Rotational levels of ¹³⁰Te¹H⁺ up to J = 32

For the ³Σ⁻ state of ¹³⁰Te¹H⁺, with electron spin ignored, let ρ = r/(1.673 Å) > 0 be the scaled bond length and z = 1 − 1/ρ. At rotational quantum number J, in cm⁻¹,

H_J = 6.022(−d²/dρ² + J(J + 1)/ρ²) + V, V = 185400z² − 93000z³ − 238000z⁴ − 273000z⁵ + 1200000z⁶.

The constant B = 6.022 belongs to the reduced mass 1.0001 u. V was fitted to CCSD(T)/def2-TZVPP energies from 1.35 to 2.35 Å (rms error 10 cm⁻¹ about its unrounded minimum) and made to keep a single well outside that range; the rounded numbers define H_J.

Bound the lowest eigenvalue E(J) for J ≤ 32, and the rotational constant B₀ = 6.022⟨1/ρ²⟩ of the J = 0 state. All claims are about this model, not about experiment.

Bounds, including the coefficients of linear ones, the range of B₀'s percentage change and any figure marked "at least", are rounded outwards (lower ones down, upper ones up). Gaps and percentages come from the printed numbers.

By Sturm's theorem V ≥ 119300z² for all z < 1. The right side is Kratzer's potential, 119300/ρ² − 238600/ρ + 119300. Its 1/ρ² term joins the centrifugal one, leaving a Coulomb problem at any J. With g = 119300/6.022 = 19810.6941 and n = ½ + √(g + (J + ½)²),

E(J) ≥ 119300·(1 − g/n²).

At J = 0, n = 141.251356 and E ≥ 844; at J = 32, n = 144.953952 and E ≥ 6818. The curve 117000(z + 0.004)² − 6, also under V and with its own g = 19428.7612, gives a lower bound β on the next level when n is raised by 1.

Trial functions ρ^p exp(−bρ) have rational moments. For J = 0 take p = 174.4 and b = 173, so that (348.8 − k)⟨zᵏ⁺¹⟩ = (2.8 − 2k)⟨zᵏ⟩ + k⟨zᵏ⁻¹⟩ and ⟨z⟩ = 0.00803, ⟨z²⟩ = 0.00289368, ⟨z³⟩ = 3.628×10⁻⁵, ⟨z⁴⟩ = 2.477×10⁻⁵, ⟨z⁵⟩ = 4.74×10⁻⁸ and ⟨z⁶⟩ = 3.59×10⁻⁷. The kinetic energy is 6.022·173²/347.8 = 518.207 and ⟨V⟩ = 536.488 − 3.374 − 5.895 − 0.013 + 0.431. The sum ε, rounded up below, is an upper bound, and with the variance σ² Temple's lower bound is ε − σ²/(β − ε).

J | Kratzer's bound | p | b | ε | σ² | β | Temple's bound
0 | 844 | 174.4 | 173 | 1045.85 | 1370 | 2493 | 1044.89
8 | 1272 | 173.8 | 172 | 1472.76 | 1450 | 2915 | 1471.74
16 | 2443 | 172.9 | 170 | 2647.97 | 1640 | 4070 | 2646.80
24 | 4314 | 172.8 | 168 | 4541.59 | 1680 | 5915 | 4540.36
32 | 6818 | 171.3 | 164 | 7105.50 | 1950 | 8383 | 7103.96

At J = 32 the gap between the bounds, relative to the rotational energy 6060, is 4.7% with Kratzer's curve (200 ms) and 0.025% with Temple's (60 ms, given β). Mixing in the powers ρ^(p−2) to ρ^(p+2) gives [7105.15161, 7105.15253], or 1.5×10⁻⁵% (5 ms, given β, p and b), and with ρ^(p−4) to ρ^(p+4) the gap is 1.7×10⁻⁷% (7 ms). Those nine functions give 1045.61500 ≤ E(0) ≤ 1045.61501, 1472.51959 ≤ E(8) ≤ 1472.51960, 2647.69625 ≤ E(16) ≤ 2647.69626, 4541.29484 ≤ E(24) ≤ 4541.29485 and 7105.15237 ≤ E(32) ≤ 7105.15238.

H_J is linear in λ = J(J + 1), so E is a minimum of linear functions and concave in λ. It lies above the chord from λ = 0 to 1056, and below the line given by the J = 0 trial function, whose ⟨1/ρ²⟩ is 346²/(348.8·347.8). For all 33 values of J at once,

1045.61 + 5.73819λ ≤ E(J) ≤ 1045.85 + 5.94275λ.

At J = 16 (λ = 272) this reads 2606.39768 ≤ E ≤ 2662.278. The chord loses 41 there, against 200 for Kratzer's curve.

B₀ is the slope at λ = 0, so it lies between the slopes of the chords on either side. The operator is just as well defined for the unphysical λ = ±¼. Thirteen functions give E ≥ 1044.129144 at λ = −¼, E ≤ 1045.615008 at 0 and E ≥ 1047.100847 at ¼, so 5.94335 ≤ B₀ ≤ 5.94346. Zero-point motion thus changes the rotational constant of ¹³⁰Te¹H⁺ by −1.307% to −1.304%. Dunham's first-order estimate, with ω = 2√(6.022·185400) and a₁ = −93000/185400 − 2, is B + 3B²(1 + a₁)/ω = 5.94470, too high by at least 0.0012.

Concavity also makes the rigid rotor E(0) + B₀λ an upper bound. Its certified excess, beside the usual centrifugal estimate (6.022²/185400)λ², is:

J | excess | estimate
8 | [1.0166, 1.0246] | 1.01400
16 | [14.509, 14.540] | 14.4714
24 | [70.330, 70.397] | 70.4165
32 | [216.64, 216.76] | 218.12

At J = 32 the estimate is too high by at least 1.3.

Gaps and ratios use the printed bounds unless stated. Intermediate decimals and uncertified values are each rounded from full precision.